Bounds on the magnetization curve of the spin-1/2 Heisenberg antiferromagnet on the square-hexagon-dodecagon lattice with centred hexagons, J = (1/2, 1, 2/3, 1/4)

Spins 1/2 sit on the infinite square-hexagon-dodecagon lattice with centred hexagons. Its 2D cell has 14 sites (A1, A2, B1 to B12), and B8(0,1) is B8 shifted by (0,1) cells. Each cell's 30 bonds form four symmetry classes:
class 1, J₁ = 1/2: B1–B6, B2–B5, B3–B11, B4–B10, B7–B12, B8–B9 (making dimers)
class 2, J₂ = 1: B1–B8(0,1), B2–B3, B4–B7(−1,0), B5–B11, B6–B9(0,1), B10–B12(−1,0) (making dimers)
class 3, J₃ = 2/3: B1–B2, B3–B4, B5–B12, B6–B7, B8–B10, B9–B11 (making dimers)
class 4, J₄ = 1/4: A1–B1, A1–B2, A1–B5, A1–B6, A1–B7, A1–B12, A2–B3, A2–B4, A2–B8, A2–B9, A2–B10, A2–B11 (spokes, making six-arm stars)
H = Σ J Sᵢ·Sⱼ − h Σ Sᶻᵢ counts each bond once, with ħ = 1. Bound the ground-state energy per site e at every h ≥ 0, and the field h* at which all spins become polarized.

Decimal bounds and ranges are rounded outwards (lower ends down, upper ends up), the cone's coefficient of sin²θ up and its highest h down. Gaps and the trial energy's size come from the rounded bounds.

Let c₁, c₂, c₃, c₄ be the mean of ⟨S·S⟩ over each class, and m that of ⟨Sᶻ⟩, which by site letter is m = (1/7)m(A) + (6/7)m(B). Then e = (3/14)c₁ + (3/7)c₂ + (2/7)c₃ + (3/14)c₄ − hm. A piece with total spin T has Tᶻ ≤ T, so any rising line under its levels, plotted against T, is an operator inequality in Tᶻ. Averaged over the piece's symmetry copies, it holds for these means in any state. S₁, S₂, … are a piece's spins as listed, and a sum of spins shares its letter with its quantum number.

The bond B1–B6 has levels −3/4, 1/4 at T = 0, 1, so c₁ ≥ max[−3/4, 2m(B) − 3/4].
The bond B1–B8(0,1) likewise gives c₂ ≥ max[−3/4, 2m(B) − 3/4].
The bond B1–B2 likewise gives c₃ ≥ max[−3/4, 2m(B) − 3/4].
The bond A1–B1 likewise gives c₄ ≥ max[−3/4, m(A) + m(B) − 3/4].
(a) On the three-arm star {B1, B2, B6, B8(0,1)}, K = S₂+S₃+S₄ and T = S₁+K give S₁·K = (1/2)T(T+1) − (1/2)K(K+1) − 3/8. Its lowest level for each T is −3/4, −5/4, 3/4 at T = 0, 1, 2, and Tᶻ averages to 4m(B). So
  c₁ + c₂ + c₃ ≥ max[−5/4, 8m(B) − 13/4].
(b) On the triangle {A1, B1, B2}, T = S₁+S₂+S₃ gives S₁·S₂ + S₁·S₃ + S₂·S₃ = (1/2)T(T+1) − 9/8. Its lowest level for each T is −3/4, 3/4 at T = 1/2, 3/2, and Tᶻ averages to m(A) + 2m(B). So
  c₃ + 2c₄ ≥ max[−3/4, (3/2)m(A) + 3m(B) − 3/2].
(c) On the square {B1, B9(0,1), B6, B8(0,1)} (opposite corners first), K = S₁+S₂, L = S₃+S₄ and T = K+L give K·L = (1/2)T(T+1) − (1/2)L(L+1) − (1/2)K(K+1). Its lowest level for each T is −2, −1, 1 at T = 0, 1, 2, and Tᶻ averages to 4m(B). So
  2c₁ + 2c₂ ≥ max[−2, 4m(B) − 2, 8m(B) − 3].

Minimizing e under these, with c₁ ≤ 1/4, c₂ ≤ 1/4, c₃ ≤ 1/4, c₄ ≤ 1/4, |m(A)| ≤ 1/2 and |m(B)| ≤ 1/2, gives a broken line:
h | optimal c₁, c₂, c₃, c₄ | optimal m(A), m(B) | e ≥
0 to 7/8 | −1/4, −3/4, −1/4, −1/4 | 1/2, 0 | −1/2 − (1/14)h
7/8 to 9/8 | −1/4, −1/2, −1/2, −1/8 | 1/4, 1/8 | −7/16 − (1/7)h
9/8 to 43/24 | −1/4, −1/2, −1/2, 1/16 | 1/2, 1/8 | −89/224 − (5/28)h
43/24 to 55/24 | −1/4, −1/4, −1/4, 1/8 | 1/2, 1/4 | −23/112 − (2/7)h
above 55/24 | 1/4, 1/4, 1/4, 1/4 | 1/2, 1/2 | 2/7 − (1/2)h
As e is concave in h, and its slope is at least −1/2, only the corners need proof, each by a positive combination of the inequalities:
  h = 0: e = (3/14)c₂ + (5/28)(c₁ + c₂ + c₃) + (3/28)(c₃ + 2c₄) + (1/28)(c₁ + c₂) ≥ −9/56 − 25/112 − 9/112 − 1/28 = −1/2
  h = 7/8: e = (3/14)(c₂ − 2m(B)) + (5/28)(c₁ + c₂ + c₃) + (1/42)(c₃ + 2c₄) + (1/24)(2c₃ + 4c₄ − 3m(A) − 6m(B)) + (1/28)(c₁ + c₂ − 2m(B)) ≥ −9/56 − 25/112 − 1/56 − 1/8 − 1/28 = −9/16
  h = 9/8: e = (3/14)(c₂ − 2m(B)) + (1/28)(c₃ − 2m(B)) + (1/7)(c₁ + c₂ + c₃) + (3/56)(2c₃ + 4c₄ − 3m(A) − 6m(B)) + (1/14)(c₁ + c₂ − 2m(B)) ≥ −9/56 − 3/112 − 5/28 − 9/56 − 1/14 = −67/112
  h = 43/24: e = (2/21)(−m(A)) + (3/14)(c₂ − 2m(B)) + (5/28)(c₃ − 2m(B)) + (3/56)(2c₃ + 4c₄ − 3m(A) − 6m(B)) + (3/14)(c₁ + c₂ − 2m(B)) ≥ −1/21 − 9/56 − 15/112 − 9/56 − 3/14 = −241/336
  h = 55/24: e = (1/6)(−m(A)) + (3/14)(c₁ − 2m(B)) + (3/7)(c₂ − 2m(B)) + (5/28)(c₃ − 2m(B)) + (3/56)(2c₃ + 4c₄ − 3m(A) − 6m(B)) ≥ −1/12 − 9/56 − 9/28 − 15/112 − 9/56 = −289/336

Trial states give upper bounds. In the cone state the spins have azimuth 0° at A1, 180° at A2, 265° at B1, 95° at B2, 275° at B3, 85° at B4, 265° at B5, 95° at B6, 265° at B7, 85° at B8, 275° at B9, 275° at B10, 85° at B11, 95° at B12 in every cell, and one polar angle θ. So e ≤ −0.2349 sin²θ + (2/7) cos²θ − (1/2)h cos θ, which is least at cos θ ≈ 0.4802 h, up to 1.
State 1 has each class-2 bond at its lowest level with T = Tᶻ = 0, and the other spins up: c₁ = 0, c₂ = −3/4, c₃ = 0, c₄ = 0 and m = 1/14, so e ≤ −9/28 − (1/14)h.
State 2 has all spins up: c₁ = 1/4, c₂ = 1/4, c₃ = 1/4, c₄ = 1/4 and m = 1/2, so e ≤ 2/7 − (1/2)h.

The pieces are added one at a time below. Gaps are relative to 0.321, the size of the trial energy at h = 0. The last column is what the inequalities allow once e is at most the trial energy, before that is rounded.
h | e ≥ from bonds | with (a) | with (b) | with (c) | e ≤ | gap | m over its saturated value
0 | −0.858 | −0.643 | −0.518 | −0.500 | −0.321 (state 1) | 56% | ≤ 0.45
0.5 | −0.858 | −0.643 | −0.536 | −0.536 | −0.357 (state 1) | 56% | ≤ 0.56
1 | −0.858 | −0.667 | −0.590 | −0.581 | −0.392 (state 1) | 59% | ≤ 0.73
1.5 | −0.858 | −0.727 | −0.691 | −0.666 | −0.505 (cone) | 50% | ≤ 0.90
2 | −0.893 | −0.834 | −0.798 | −0.777 | −0.715 (cone) | 19% | 0.27 to 1.00

Above h = 55/24 the lower bound equals the polarized state's energy, so h* ≤ 55/24 < 2.292. The cone is lower than that state up to h = 2.082. Small tilts εu, with u = 0, 0, −1, 1, −1, 1, −1, 1, −1, 1, −1, −1, 1, 1 on A1, A2, B1, B2, B3, B4, B5, B6, B7, B8, B9, B10, B11, B12, do better. As Σ(uᵢ − uⱼ)² is 24, 24, 24 and 12 by class, they change a cell's energy by ε²/2 times hΣSᵢuᵢ² − ΣJSᵢSⱼ(uᵢ − uⱼ)² = 6h − 55/4, which is negative for h < 55/24. So h* = 55/24 exactly.